Lower bounds from smaller clusters, for a negative biexciton with hole mass 1 and electron mass 2

Five point charges move in continuous three-dimensional space, with H = Σ pᵢ²/2mᵢ + Σᵢ<ⱼ qᵢqⱼ/rᵢⱼ and ħ = 1. Particles 1 to 5 have charges −1, −1, −1, +1, +1 and masses 2, 2, 2, 1, 1. E is the bottom of the spectrum, at zero total momentum. No exclusion principle is imposed, as if identical particles were bosons or all had different internal states. Labels such as 14 name groups of particles. Bound E by splitting H.

Bounds are rounded outwards (lower ones down, upper ones up). Gaps, and percentages of them, come from the printed numbers.

If H is split into pieces, E is at least the sum of their ground energies. An attraction −g/r with kinetic energy νk²/2, where the momentum k is conjugate to the separation, has the ground energy −g²/(2ν). An isolated pair has ν = 1/mᵢ + 1/mⱼ:
attracting pairs | g | ν | energy alone
14, 15, 24, 25, 34, 35 | 1 | 1.5 | −1/3

Drop the repulsions (12, 13, 23, 45) and divide each particle's kinetic energy equally among its attractions. Rounded down, the pairs get ν₁₄ = ν₁₅ = ν₂₄ = ν₂₅ = ν₃₄ = ν₃₅ = 7/12, so E ≥ −½[6 × 1/(7/12)] ≥ −5.1429. Tuning the shares was found to gain under 1%.

At zero total momentum p₁ can be eliminated, and any combination Σcₙpₙ with cⱼ − cᵢ = 1 (and c₁ = 0) is conjugate to the separation of i and j. A semidefinite program picks
k₁₄ = 0.523p₂ + 0.523p₃ + p₄ + 0.396p₅, ν₁₄ = 0.911
k₁₅ = 0.523p₂ + 0.523p₃ + 0.396p₄ + p₅, ν₁₅ = 0.911
k₂₄ = −0.523p₂ + 0.477p₄ − 0.128p₅, ν₂₄ = 0.911
k₂₅ = −0.523p₂ − 0.128p₄ + 0.477p₅, ν₂₅ = 0.911
k₃₄ = −0.523p₃ + 0.477p₄ − 0.128p₅, ν₃₄ = 0.911
k₃₅ = −0.523p₃ − 0.128p₄ + 0.477p₅, ν₃₅ = 0.911
To three decimals, Σνk² is 0.997p₂² + 0.997p₃² + 1.498p₄² + 1.498p₅² + 0.997p₂·p₃ + 0.998p₂·p₄ + 0.998p₂·p₅ + 0.998p₃·p₄ + 0.998p₃·p₅ + 0.998p₄·p₅, and twice the kinetic energy is p₂² + p₃² + 1.5p₄² + 1.5p₅² + p₂·p₃ + p₂·p₄ + p₂·p₅ + p₃·p₄ + p₃·p₅ + p₄·p₅. Unrounded, the latter minus the former is positive semidefinite. So E ≥ −½[6 × 1/0.911] ≥ −3.2931.

A triple can also keep part of a repulsion. Each takes a positive part of the kinetic form, which fixes its three ν (rounded here, with their shares of the isolated values; the rest of each is spent in triples that lack that pair). Its energy is at least inf (hφ)/φ for its Hamiltonian h and any φ > 0 (Barta). Here log φ is a polynomial of 255 terms in compactified distances, and Bernstein expansions verify the infimum. With optimized shares:
145 (and likewise 245, 345): potential −0.27/r₁₄ − 0.27/r₁₅ + (1/3)/r₄₅, with ν₁₄ = 0.3558 (24%), ν₁₅ = 0.3558 (24%), ν₄₅ < 0.0001. Its pair 14 alone would have −0.1024, and the triple is above −0.10288.
124 (and likewise 125, 134, 135, 234, 235): potential −0.365/r₁₄ − 0.365/r₂₄ + 0.5/r₁₂, with ν₁₄ = 0.4687 (31%), ν₂₄ = 0.4687 (31%), ν₁₂ < 0.0001. Its pair 14 alone would have −0.1421, and the triple is above −0.14240.
So E ≥ −3 × 0.10288 − 6 × 0.14240 ≥ −1.1631.

From above, 300 correlated Gaussians give E ≤ −0.7476, in ball arithmetic. Relative to that energy:
pieces | E ≥ | gap | seconds
pairs, equal shares | −5.1429 | 588% | –
pairs, mixed momenta | −3.2931 | 340% | 0.02
triples | −1.1631 | 56% | 43
Thus −1.1631 ≤ E ≤ −0.7476, from the row for triples. Triples close 84% of the gap that pairs leave.

The rest is uncertified. The triples' own trial energies add up to −1.1600, so up to about 0.75% of their gap comes from bounding them, and the rest from the splitting. With the repulsions dropped, the best triples would give about −3.19. In the Gaussian state the repulsion is 0.804 (12, 13, 23) and 0.312 (45), or 44% of the pairs' gap of 2.5455. Each triple's mean in that state exceeds its bound. The last column is the loss, relative to |E|, of the best splitting without that triple and its copies.
triple | mean | excess, over all copies | loss without it
145 (×3) | −0.06786 | 0.10506 | 28%
124 (×6) | −0.09068 | 0.31032 | 173%

The relaxations' optimal ⟨1/r⟩, beside the Gaussian state's:
pairs | coupling | pairs' optimum | triples' optimum | Gaussians
12, 13, 23 | +1 | dropped | under 0.002 | 0.268
14, 15, 24, 25, 34, 35 | −1 | 1.10 | 0.39 | 0.435
45 | +1 | dropped | 0.016 | 0.312